Ground-state bootstrap of coupled anharmonic modes

On the whole of ℝ², with ħ = 1, H = ½(p_x² + p_y²) + V and
  V = −0.5x² + x⁴ + 0.5y⁴ + 0.5x³y + 0.5xy.
Bound the ground energy E₀ on both sides.

Bounds, including derived ones, are rounded outwards (lower ones down, upper ones up). Widths, growth factors and percentages come from the printed numbers, and keep two significant digits.

The ground state is invariant under (x, y) → (−x, −y). The partial derivatives of V are
  V_x = 4x³ + 1.5x²y − x + 0.5y
  V_y = 0.5x³ + 2y³ + 0.5x
Stationarity, ⟨[H, O]⟩ = 0, gives
  O = xp_x: ⟨p_x²⟩ = 4⟨x⁴⟩ + 1.5⟨x³y⟩ − ⟨x²⟩ + 0.5⟨xy⟩
  O = yp_y: ⟨p_y²⟩ = 0.5⟨x³y⟩ + 2⟨y⁴⟩ + 0.5⟨xy⟩
  O = xp_y − yp_x: 0.5⟨x⁴⟩ − 4⟨x³y⟩ − 1.5⟨x²y²⟩ + 2⟨xy³⟩ + 0.5⟨x²⟩ + ⟨xy⟩ − 0.5⟨y²⟩ = 0
So E₀ = ⟨ε⟩, with ε = 3x⁴ + 1.5x³y + 1.5y⁴ − x² + xy.

Every state has ⟨O†O⟩ ≥ 0, and the ground state also has ⟨O†[H, O]⟩ ≥ 0, as O cannot lower its energy. For O = ∂_x + W, with a polynomial W, these are ⟨P⟩ ≥ 0 and ⟨N⟩ ≥ 0, where
  P = xV_x + W² − W_x, N = ½V_xx − 2WV_x + 0.5|∇W|², and likewise in the other variables.

From below:
  O = ∂_x + x + 0.4y: P₁ = 4x⁴ + 1.5x³y + 1.3xy + 0.16y² − 1
  O = ∂_y + 0.4x + y: P₂ = 0.5x³y + 2y⁴ + 0.16x² + 1.3xy + y² − 1
  ε − 0.5P₁ − 0.5P₂ = x⁴ + 0.5x³y + 0.5y⁴ − 1.08x² − 0.3xy − 0.58y² + 1
This equals 0.5 + vᵀGv, where the positive pivots of G's Gaussian elimination show that it is a sum of squares:
  v = (y², xy, x², 1), G = [0.5, 0, −0.04, −0.29; 0, 0.08, 0.25, −0.15; −0.04, 0.25, 1, −0.54; −0.29, −0.15, −0.54, 0.5], pivots ≈ 0.50, 0.080, 0.22, 0.0092
Hence E₀ ≥ 0.5.

From above:
  O = ∂_x + 2.9x + 0.1y: N₃ = −23.2x⁴ − 9.5x³y − 0.3x²y² + 11.8x² − 1.2xy − 0.1y² + 3.71
  O = ∂_y + 0.1x + 2.3y: N₄ = −0.1x⁴ − 2.3x³y − 0.4xy³ − 9.2y⁴ − 0.1x² − 2.3xy + 3y² + 2.65
  −ε − 0.15N₃ − 0.2N₄ = 0.5x⁴ + 0.385x³y + 0.045x²y² + 0.08xy³ + 0.34y⁴ − 0.75x² − 0.36xy − 0.585y² − 1.0865
This equals −1.68 + vᵀGv:
  v = (y², xy, x², 1), G = [0.34, 0.04, −0.02, −0.2925; 0.04, 0.085, 0.1925, −0.18; −0.02, 0.1925, 0.5, −0.375; −0.2925, −0.18, −0.375, 0.5935], pivots ≈ 0.34, 0.080, 0.026, 0.020
Hence E₀ ≤ 1.68.

Give weight 1 to x and y and weight 2 to each momentum. Both conditions, for all O up to a total weight, and stationarity, for products of two such O, form a semidefinite program in the moments. Its least and greatest ⟨H⟩ bound E₀, and its duals are checked exactly. The width between the bounds is relative to the zero-point energy, E₀ − min V ≈ 1.26.

constraints | free moments | lower | upper | width | seconds
⟨V⟩ with position moments only | 8 | −0.2571 | none | — | 0.02
weight 2, without ⟨O†[H, O]⟩ ≥ 0 | 7 | 0.52 | none | — | 0.02
weight 2 (8 operators) | 7 | 0.52 | 1.63 | 0.88 | 0.03
weight 3 (16 operators) | 15 | 0.9995 | 1.079 | 0.063 | 0.06
weight 4 (30 operators) | 24 | 1.006119 | 1.0079 | 0.0014 | 0.1
weight 5 (50 operators) | 39 | 1.00615756 | 1.0061620 | 3.5×10⁻⁶ | 0.5
weight 6 (80 operators) | 55 | 1.00615767 | 1.00615771 | 3.2×10⁻⁸ | 2

Trial states give E₀ ≤ 1.045 (Hartree product) and E₀ ≤ 1.00615768 (44 oscillator states a variable). The bootstrap's upper bound passes the first at weight 4.

With constraints left out at weight 4, each bound's distance from the opposite end of the best interval, [1.00615767, 1.00615768], grows by the factor in brackets:

restriction | lower | upper
momenta appear in no product | 0.993 (×340) | 1.58 (×330)
⟨O†O⟩ only without momenta | 0.68 (×8400) | 1.19 (×110)
⟨O†O⟩ only to weight 3 | 1.0005 (×150) | 1.038 (×18)
no O of weight 4 acts on x | 1.0015 (×120) | 1.057 (×29)
no O of weight 4 acts on y | 1.0038 (×61) | 1.034 (×16)

The same constraints bound other means. The further columns are uncertified.

mean of | certified at weight 4 | a loose optimum at weight 2, without ⟨O†[H, O]⟩ ≥ 0 | Hartree product state
x² | [0.3516, 0.3541] | 0.6078 | 0.33
y² | [0.3839, 0.3856] | 0.60 | 0.36
xy | [−0.0858, −0.0844] | −0.24 | 0 within 10⁻⁴
x⁴ | [0.3248, 0.3261] | 0.3889 | 0.28
p_x² | [0.7819, 0.7834] | 0.49 | 0.80

The loose optimum has ⟨x⁴⟩/⟨x²⟩² = 1.05, while the true ratio is in [2.590, 2.638]. A Gaussian with variances 0.31 and 0.35 gives E₀ ≤ 1.0775, above the best upper bound by 5.7% of the zero-point energy. The harmonic approximation min V + ½Σω, with min V ≈ −0.257 and ω ≈ 1.35, 2.20, gives 1.518, which is provably too high.